Two biased qubits with YY coupling, and one mode with tilted coupling

With Pauli matrices X, Y, Z and an untruncated oscillator a, in units of a's quantum,
H = 0.1(X₁ + X₂) + 0.5(Z₁ + Z₂) + 0.5Y₁Y₂ + a†a + (X₁ + 0.5Z₁)(a + a†).
Bound the ground energy E from below, by sums of squares and by constraints on the ground state's moments.

Bounds are rounded outwards (lower ones down, upper ones up). Gaps and percentages come from the printed numbers, unless stated otherwise.

H is real. A Ritz state with up to 12 quanta gives E ≤ −2.15167262, which is S ≈ 1.02 below the uncoupled level at −1.136. Dropping the square A†A with A = X₁ + 0.5Z₁ + a leaves −1.25 + 0.1(X₁ + X₂) + 0.5(Z₁ + Z₂) + 0.5Y₁Y₂, so E ≥ −2.3858, a gap of 0.23 S.

Any other squares A†A may be dropped too, if what remains acts on the qubits alone. Letting A combine a, a† and qubit operators of the same symmetry gives −2.1806, closing 88% of that gap. Further terms in A, the best pair first, with the runners-up in brackets:
X₁a and X₁a†: −2.1576, 97% closed (in their place, the pair with X₁Z₂a would reach about −2.1586 and that with Z₁Z₂a −2.1709).
iY₁a and iY₁a†: −2.1538, 99% closed (in their place, the pair with Z₁a would reach about −2.1538 and that with iY₁Z₂a −2.1559).
X₁Z₂a and X₁Z₂a†: −2.1530, 99% closed (in their place, the pair with iY₁Z₂a would reach about −2.1531 and that with X₂a −2.1532).

Pruned and rounded, such a certificate is H = R + Σ Qᵢⱼvᵢ†vⱼ, with Q positive semidefinite and given by its lower triangle:
v = (X₁, iY₁, Z₁, X₁X₂, iX₁Y₂, Z₁X₂, iZ₁Y₂, a, a†),
Q = [1.102; −0.239, 0.131; 0.427, 0.013, 0.312; 0.056, −0.06, −0.044, 0.034; −0.099, 0.053, 0.005, −0.025, 0.024; −0.077, 0.082, 0.061, −0.045, 0.034, 0.064; 0.234, −0.126, −0.012, 0.058, −0.052, −0.081, 0.126; 0.904, −0.068, 0.527, −0.034, −0.028, 0.047, 0.067, 0.961; 0.096, −0.068, −0.027, 0.034, −0.028, −0.047, 0.067, 0, 0.039].
Expanding reproduces H's terms with oscillators, here up to adjoints:
X₁a: 0.904 + 0.096 = 1
Z₁a: 0.527 − 0.027 = 0.5
a†a: 0.961 + 0.039 = 1
iY₁a: 0.068 − 0.068 = 0
X₁X₂a: −0.034 + 0.034 = 0
iX₁Y₂a: 0.028 − 0.028 = 0
Z₁X₂a: 0.047 − 0.047 = 0
iZ₁Y₂a: −0.067 + 0.067 = 0
What remains is R = −1.832 + 0.074X₁ + 0.022Z₁ − 0.134X₂ + 0.288Z₂ − 0.164X₁X₂ + 0.042Y₁Y₂ − 0.12Z₁X₂, whose lowest eigenvalue gives E ≥ −2.207. This short version closes 76% of the first gap.

Allowing every A that is linear in the oscillator is the same as minimizing ⟨H⟩ over moments of degree 2 with all ⟨A†A⟩ ≥ 0, and gives −2.15217. An eigenstate also has ⟨[H, O]⟩ = 0, which that optimum violates. Of the most violated cases, these four gain most, with shares from unrounded bounds:
[H, Y₁Y₂a] = −0.5iX₁Y₂ + iZ₁Y₂ − i(X₁Y₂a + Y₁X₂a) − Y₁Y₂a + 0.2i(Y₁Z₂a + Z₁Y₂a) − i(X₁Y₂a² + X₁Y₂a†a) + 2i(Z₁Y₂a² + Z₁Y₂a†a) has the mean 0.074. Imposed alone, it closes 37% of what is left.
[H, Z₁Z₂a] = −0.5Z₂ − iY₁Z₂ − 0.2i(Y₁Z₂a + Z₁Y₂a) − Z₁Z₂a − 2i(Y₁Z₂a² + Y₁Z₂a†a) has the mean −0.056. Imposed alone, it closes 35% of what is left.
[H, Z₁X₂a] = −0.5X₂ − iY₁X₂ − 0.2iY₁X₂a − Z₁X₂a + iZ₁Y₂a − 2i(Y₁X₂a² + Y₁X₂a†a) has the mean 0.055. Imposed alone, it closes 33% of what is left.
[H, X₁X₂a] = −X₂ + 0.5iY₁X₂ − X₁X₂a + i(X₁Y₂a + Y₁X₂a) + i(Y₁X₂a² + Y₁X₂a†a) has the mean −0.034. Imposed alone, it closes 31% of what is left.
A ground state has ⟨O†[H, O]⟩ ≥ 0 as well, since O cannot lower its energy. One case limits the fourth moment:
O = a²: ⟨2X₁a†²a + Z₁a†²a + 2a†²a²⟩ ≤ 0.

In the table O runs over the products whose commutator fits the degree, and ⟨Oᵢ†[H, Oⱼ]⟩ is a positive matrix. A row keeps the bound from a subset of its constraints if that came out higher.
constraints | moments | lower bound | gap/S | time
degree 2: squares | 51 | −2.15217 | 4.9e-4 | 20 ms
and [H, O] | 51 | −2.151699 | 2.6e-5 | 20 ms
and O†[H, O] | 51 | −2.15167330 | 6.7e-7 | 70 ms
degree 4: squares alone | 125 | −2.15217 | 4.9e-4 | 60 ms
and O†[H, O] for O = a² | 125 | −2.15180 | 1.2e-4 | 50 ms
and [H, O] | 125 | −2.1516740 | 1.4e-6 | 60 ms
and O†[H, O] | 125 | −2.15167330* | 6.7e-7 | 0.3 s
*Proved, but the solver was too inaccurate to tell whether these constraints give more.
Squares of degree 4 alone gain nothing, as their quartic terms cannot cancel. The solver's residuals are bounded with the ground state's ‖aᵏψ‖ ≤ 1.5ᵏ, which follows from taking those powers for O. Maximizing ⟨H⟩ under the last row's constraints gives E ≤ −2.1516706 with no trial state.

With ⟨H⟩ held below the Ritz bound, the sixth row encloses these moments of the equal mixture of ground states:
moment | first row's optimum (uncertified) | proved
⟨X₁⟩ | −0.765 | [−0.7771, −0.7768]
⟨Z₁⟩ | −0.589 | [−0.5880, −0.5878]
⟨X₂⟩ | −0.193 | [−0.1928, −0.1927]
⟨Z₂⟩ | −0.963 | [−0.9637, −0.9636]
⟨Y₁Y₂⟩ | −0.168 | [−0.1711, −0.1710]
⟨X₁a⟩ | −0.875 | [−0.8747, −0.8745]
⟨Z₁a⟩ | −0.599 | [−0.6022, −0.6021]
⟨a²⟩ | 1.175 | [1.1756, 1.1758]
⟨a†a⟩ | 1.153 | [1.1578, 1.1581]